The occupation of 3b₁ in dichlorocarbene from energy bounds alone

Dichlorocarbene, CCl₂, lies in the yz plane, with z pointing from C along the bisector of its two equal bonds. It has C–Cl = 1.74 Å and ∠ClCCl = 109°. Ĥ is the Coulomb Hamiltonian of 14 electrons (26 more are frozen) in 10 orbitals: 7a₁² 6b₂² 8a₁² 2b₁² 2a₂² 7b₂² 9a₁² of Hartree–Fock (RHF) in cc-pVDZ, and the 3 virtual combinations closest to the STO-3G space. Its rounded integrals define a finite-basis problem, not the continuum one. Energies are in mEh, with totals counted from E(RHF) = −956.763 Eh. The Fock levels are 7a₁ −809 (61% on Cl), 6b₂ −613 (73% on Cl), 8a₁ −580 (74% on Cl), 2b₁ −552 (85% on Cl), 2a₂ −485 (100% on Cl), 7b₂ −470 (100% on Cl), 9a₁ −406 (54% on C), 3b₁ 102 (85% on C), 10a₁ 284 (54% on C) and 8b₂ 343 (62% on C). Percentages are uncertified weights of orbitals on sets of like atoms and, below, of vectors in excitations i → a of the RHF determinant (only the largest are listed).

ψ is the lowest of 1294 ¹A₁ states (in C₂v), and A is the occupation of 3b₁, the number of electrons in that orbital. Operators are projected on these states. Enclose ⟨A⟩ in ψ from the concavity of the lowest energy of Ĥ + λA, using a sharp floor under the second level and these trial states, found anew at each λ in fixed orbitals: configuration interaction truncated by excitation rank. Bounds are rounded outwards. Widths are taken from the printed bounds; other table entries, intermediate steps and diagnostics use unrounded values.

As exceptions, the worked example's bounds on ⟨A⟩, its δ, each λ* and ratios quoted in the text come from the printed numbers. The Ritz bound U is rounded up, and Temple's L down.

The RHF value is 0. A's spectrum lies between A₋ = 0 and A₊ = 2. With ψ as a trial state, the lowest ¹A₁ level of Ĥ + λA obeys E₀(λ) ≤ E₀(0) + λ⟨A⟩. So ⟨A⟩ is enclosed by a Ritz bound U ≥ E₀(0) and Temple's L = E − σ²/(β − E) ≤ E₀(±λ), where E and σ are a trial state's mean energy and spread. β is the second level (at λ = 0, 51% 2b₁ → 3b₁) rounded down, and is proved by an untimed Cholesky factorization after lifting the lowest state. λ is in mEh.

CISDTQ (785 functions) has U = −66.74. At λ = 100, L = −61.471 − 19.078²/(276 + 61.471) ≈ −62.55, so ⟨A⟩ ≥ (−62.55 + 66.74)/100 ≈ 0.041. At λ = −50, L = −70.797 − 22.587²/(160 + 70.797) ≈ −73.01, so ⟨A⟩ ≤ (−66.74 + 73.01)/50 ≈ 0.126.
λ | E | σ | β | L | ⟨A⟩
−200 | −153.38 | 44.3 | −69 | −176.68 | ≤ 0.550
−100 | −77.30 | 24.8 | 65 | −81.62 | ≤ 0.149
−50 | −70.80 | 22.6 | 160 | −73.01 | ≤ 0.126
−20 | −68.19 | 21.7 | 216 | −69.85 | ≤ 0.156
−10 | −67.44 | 21.4 | 232 | −68.98 | ≤ 0.224
0 | −66.74 | 21.2 | 241 | −68.20 | –
20 | −65.46 | 20.7 | 253 | −66.81 | ≥ −0.004
50 | −63.79 | 20.0 | 265 | −65.01 | ≥ 0.034
100 | −61.47 | 19.1 | 276 | −62.55 | ≥ 0.041
200 | −57.98 | 17.5 | 286 | −58.88 | ≥ 0.039
500 | −51.76 | 14.5 | 296 | −52.37 | ≥ 0.028

Summed over excited states, the uncertified curvature −E₀″(0) is χ = 2×0.0503²/309 (51% 2b₁ → 3b₁) + 2×0.182²/323 (72% 9a₁² → 3b₁²) + 2×0.113²/382 (44% 9a₁ → 10a₁) + 2×0.126²/756 (39% 7a₁ 9a₁ → 3b₁²) + … ≈ 0.000421. If the uncertainty δ = U − L(0) = 1.46 and χ stayed constant, ±λ would give a width of 2δ/λ + χλ, which is least, 0.070, at λ* = √(2.92/0.000421) ≈ 83. Of the actual 0.085, rounding aside, about 61% comes from the errors of L, 34% from curvature and the rest from the error of U.

For each trial space, trying round λ in a range set by λ*, the excitation gap and A's spread, and with the width in units of 0.0682, the distance from RHF's 0 to the uncertified true 0.0682:
trial | dimension | ms each | δ | λ* | best λ tried | lower | upper | width
RHF | 1 | <0.1 | 340 | 1300 | 2000, −50 | A₋ | A₊ | 29
CISD | 74 | 0.7 | 35 | 410 | 2000, −100 | 0.0 | 1.1 | 16
CISDT | 308 | 5 | 13 | 250 | 500, −50 | 0.01 | 0.46 | 6.6
CISDTQ | 785 | 58 | 1.5 | 83 | 100, −50 | 0.041 | 0.126 | 1.2
CISDTQ5 | 1155 | 240 | 0.062 | 17 | ±20 | 0.061 | 0.077 | 0.23

From CISDTQ to CISDTQ5, δ shrinks 24-fold and the width 5.3-fold. The largest changes of occupation from RHF are 6b₂ −0.025, 9a₁ −0.045, 3b₁ +0.068, 10a₁ +0.034 and 8b₂ +0.034 (uncertified).

Varying ∠ClCCl, with new orbitals, CISDTQ5 gives:
∠ClCCl | RHF value | β − U | δ | λ | lower | upper
90° | 0 | 321 | 0.064 | ±20 | 0.058 | 0.072
109° | 0 | 308 | 0.062 | ±20 | 0.061 | 0.077
120° | 0 | 283 | 0.069 | ±20 | 0.064 | 0.082
140° | 0 | 198 | 0.11 | ±20 | 0.072 | 0.101
160° | 0 | 103 | 0.28 | ±20 | 0.080 | 0.145